Exact dimer ground states of the spin-(3/2, 3/2, 1) diamond chain

Each cell n ∈ ℤ has spins aₙ, bₙ and cₙ of lengths 3/2, 3/2 and 1 (ħ = 1), in that order. With Tₙ = aₙ + bₙ,

H = D + λV, D = Σₙ 0.5 Tₙ², V = Σₙ [cₙ·Tₙ₊₁ + cₙ·Tₙ].

Singlets on these dimers have energy 0. Bracket the range −λ₋ ≤ λ ≤ λ₊ in which no state is lower.

If C is a spin, or a sum of spins, outside a dimer of total spin T, and has length at most ℓ, then −r T²/2 ≤ C·T ≤ ℓ T²/2, with r = 1 for ℓ = ½ and ℓ + 1 otherwise, the triplet being the worst case. H ≥ 0 as long as each dimer's term in D pays for its terms in λV.

For λ > 0, the terms of V, grouped by dimer, obey (cₙ₋₁ + cₙ)·Tₙ ≥ −3 Tₙ²/2, so λ₊ ≥ 1/3.

Any state with ⟨λV⟩ < 0 wins once |λ| > ⟨D⟩/|⟨V⟩|. Trial states that gained little or nothing are left out. As a product state that repeats every two cells, couple a₁ with b₁ to a singlet, so that ⟨a₁·b₁⟩ = −15/4; couple a₂ + c₂ (spin 5/2) with b₂ to total spin 1, pointing down, so that ⟨a₂·b₂⟩ = −63/20, ⟨b₂·c₂⟩ = −21/10, ⟨aᶻ₂⟩ = −21/20, ⟨cᶻ₂⟩ = −7/10 and ⟨bᶻ₂⟩ = 3/4; point c₁ up. Per cell this has ⟨D⟩ = 3/10 and ⟨V⟩ = −9/20, so λ₊ ≤ 2/3. The best state of a finite run, with singlets and unpolarized lone spins elsewhere, gives λ₊ ≤ 1/2 on a₁b₁c₁ (total spin 0) and 1/3 on c₁…c₂ (1). So λ₊ = 1/3 exactly. The upper bound comes from the finite run c₁…c₂, by a separate certificate that is not printed.

For λ < 0, the terms of −V, grouped by dimer, obey −(cₙ₋₁ + cₙ)·Tₙ ≥ −2 Tₙ²/2, so λ₋ ≥ 1/2.

As a product state that repeats every cell, point a₁, b₁, c₁ up. Per cell this has ⟨D⟩ = 6 and ⟨V⟩ = 6, so λ₋ ≤ 1. Finite runs give λ₋ ≤ 1/2 on c₁…c₂ (total spin 3). So λ₋ = 1/2 exactly. The upper bound comes from the finite run c₁…c₂, by a separate certificate that is not printed.